The spinless Salpeter equation for a particle of mass 1 in a half-screened charge

In the continuum in three dimensions (ħ = c = 1), H = √(p² + 1) + V(r), with V = −0.225(1 + e^(−r))/r. Bound the lowest level E for ℓ = 0, 1 and 3. Gaps are relative to the binding energy below 1.

Bounds are rounded outwards (lower ones down, upper ones up); those from the best φ have an extra margin of 10⁻⁸. Gaps and other percentages come from the printed numbers.

Two local substitutes for the root give lower bounds. One is Herbst's inequality, which in the sector ℓ is |p| ≥ C/r with C = 2Γ(ℓ/2 + 1)²/Γ(ℓ/2 + ½)². It's applied after √(p² + 1) ≥ s|p| + √(1 − s²) for any s in [0, 1]. The other uses that the square root is operator monotone: for any φ(r), 1 + p² ≥ M = 1 + φ′ + (2ℓ + 2)φ/r − φ², so H ≥ V + √M if M ≥ 0. From above, the root lies below each tangent (1 + p² + μ²)/(2μ), which gives a Schrödinger operator, and Ritz's method can take it exactly in momentum space. All bounds are proved in interval arithmetic. Brackets show the gap to the best bound on the other side.

For ℓ = 0, where the binding energy is about 0.0413 (uncertified):
- With C = 2/π and s = 0.71, V + 0.71C/r ≥ 0, with its minimum at r → ∞, and the mass adds about 0.70420, so E ≥ 0.704 (619%).
- φ = 0.29/r + 4.33/(10 + r) gives M = 0.2059/r² + 1 + 6.1486/(r(10 + r)) − 23.0789/(10 + r)² and E ≥ 0.9427 (41%), tightest at r ≈ 2.6.
- φ = 0.293/r + 12.9/(10 + r) − 0.8567e^(−0.1r) gives M = 0.207151/r² + 1 − 1.2113738e^(−0.1r)/r + 0.08567e^(−0.1r) − 0.73393489e^(−0.2r) + 18.2406/(r(10 + r)) + 22.10286e^(−0.1r)/(10 + r) − 179.31/(10 + r)² and E ≥ 0.9460 (33%), tightest at r ≈ 0.29 and 3.8.
- φ = 0.28206/r + 11.97/(10 + r) − 0.7434e^(−0.1r) − 0.02624r e^(−0.5r) gives E ≥ 0.9479 (28%), tightest at r ≈ 0.46, 2.3 and 7.6.
- The best φ solves a Klein–Gordon problem: a validated node count shows 1 + p² ≥ max(0.948 − V, 0)², so E ≥ 0.9480 (28%).
- The nonrelativistic tangent μ = 1 adds 1 to the level of p²/2 + V, at most −0.03238, so E ≤ 0.9677 (48%).
- The tangent μ = 1.049 adds about 1.00114 to the level of p²/2.098 + V, at most −0.03458, so E ≤ 0.9666 (45%).
- The radial function e^(−0.36r) has ⟨V⟩ = −176013/1849000 ≈ −0.09519 and ⟨p²⟩ = 0.1296, so Jensen's inequality would put its kinetic term below 1.06283. Its momentum density, ∝ p²/(p² + 0.1296)⁴, gives about 1.05939, so E ≤ 0.9642 (39%).
- Polynomials of 4, 6 and 8 terms times e^(−r) give E ≤ 0.96463, 0.96036 and 0.95950 (0.8 s).
So 0.9480 ≤ E ≤ 0.95950, a gap of 28%. The last Ritz step gained 7.5% of that.

For ℓ = 1, where the binding energy is about 0.00639 (uncertified):
- With C = π/2 and s = 0.29, V + 0.29C/r ≥ 0, with its minimum at r → ∞, and the mass adds about 0.957027, so E ≥ 0.9570 (573%).
- φ = 1.5/r gives M = 2.25/r² + 1 and E ≥ 0.98868 (77%), tightest at r ≈ 9.9.
- φ = 0.23/r + 0.1132r/(2 + r) gives M = 0.6371/r² + 1 + 0.513928/(2 + r) − 0.1132r/(2 + r)² − 0.01281424r²/(2 + r)² and E ≥ 0.993566 (0.65%), tightest at r ≈ 13.
- φ = 0.233/r + 0.11295r/(2 + r) − 0.011e^(−0.2r) gives M = 0.644711/r² + 1 − 0.038874e^(−0.2r)/r + 0.0022e^(−0.2r) + 0.5121153/(2 + r) − 0.000121e^(−0.4r) + 0.0024849r e^(−0.2r)/(2 + r) − 0.11295r/(2 + r)² − 0.0127577025r²/(2 + r)² and E ≥ 0.9936000 (0.12%), tightest at r ≈ 23 and ∞.
- The best φ gives E ≥ 0.99360679 (0.014%).
- The nonrelativistic tangent μ = 1 adds 1 to the level of p²/2 + V, at most −0.006343139, so E ≤ 0.99365687 (0.78%).
- The tangent μ = 1.0065 adds about 1.000020989 to the level of p²/2.013 + V, at most −0.006384699, so E ≤ 0.99363629 (0.46%).
- The radial function r e^(−0.11r) has ⟨V⟩ ≈ −0.0123880857 and ⟨p²⟩ = 0.0121, so Jensen's inequality would put its kinetic term below 1.006031809. Its momentum density, ∝ p⁴/(p² + 0.0121)⁶, gives about 1.0060089761, so E ≤ 0.99362090 (0.22%).
- Polynomials of 4, 6 and 8 terms times r e^(−0.2r) give E ≤ 0.99362982, 0.99360849 and 0.99360768 (1.1 s).
So 0.99360679 ≤ E ≤ 0.99360768, a gap of 0.014%.

For ℓ = 3, where the binding energy is about 0.00158 (uncertified):
- With C = 9π/8 and s = 0.13, V + 0.13C/r ≥ 0, with its minimum at r → ∞, and the mass adds about 0.991514, so E ≥ 0.99151 (437%).
- φ = 3.5/r gives M = 12.25/r² + 1 and E ≥ 0.99793 (31%), tightest at r ≈ 54.
- φ = 0.117/r + 0.056269r/(2 + r) gives M = 0.805311/r² + 1 + 0.493254054/(2 + r) − 0.056269r/(2 + r)² − 0.003166200361r²/(2 + r)² and E ≥ 0.99841560 (0.025%), tightest at r ≈ 59.
- φ = 0.11158/r + 0.05212r/(2 + r) + 0.00414205r/√(100 + r²) gives M = 0.7686099036/r² + 1 + 0.4574489008/(2 + r) + 0.036354110122/√(100 + r²) − 0.05212r/(2 + r)² − 0.0027164944r²/(2 + r)² − 0.000431767292r²/((2 + r)√(100 + r²)) − 0.0000171565782025r²/(100 + r²) − 0.00414205r²/(100 + r²)^(3/2) and E ≥ 0.9984159906 (0.00051%), tightest at r ≈ 40 and 84.
- The best φ gives E ≥ 0.9984159874 (0.00071%). The margin of 10⁻⁸ has cost it its lead here.
- The nonrelativistic tangent μ = 1 adds 1 to the level of p²/2 + V, at most −0.00158203100, so E ≤ 0.9984179690 (0.13%).
- The tangent μ = 1.0016 adds about 1.00000127796 to the level of p²/2.0032 + V, at most −0.00158456200, so E ≤ 0.9984167160 (0.046%).
- The radial function r³ e^(−0.056r) has ⟨V⟩ ≈ −0.00315000003 and ⟨p²⟩ = 0.003136, so Jensen's inequality would put its kinetic term below 1.00156677262. Its momentum density, ∝ p⁸/(p² + 0.003136)¹⁰, gives about 1.00156607602, so E ≤ 0.9984160760 (0.0054%).
- Polynomials of 4, 6 and 8 terms times r³ e^(−0.06r) give E ≤ 0.998415998797, 0.998415998663 and 0.998415998638 (1.2 s).
So 0.9984159906 ≤ E ≤ 0.998415998638, a gap of 0.00051%. The last Ritz step gained 0.31% of that.

The step from ℓ = 0 to ℓ = 1 is therefore between 0.034 and 0.046.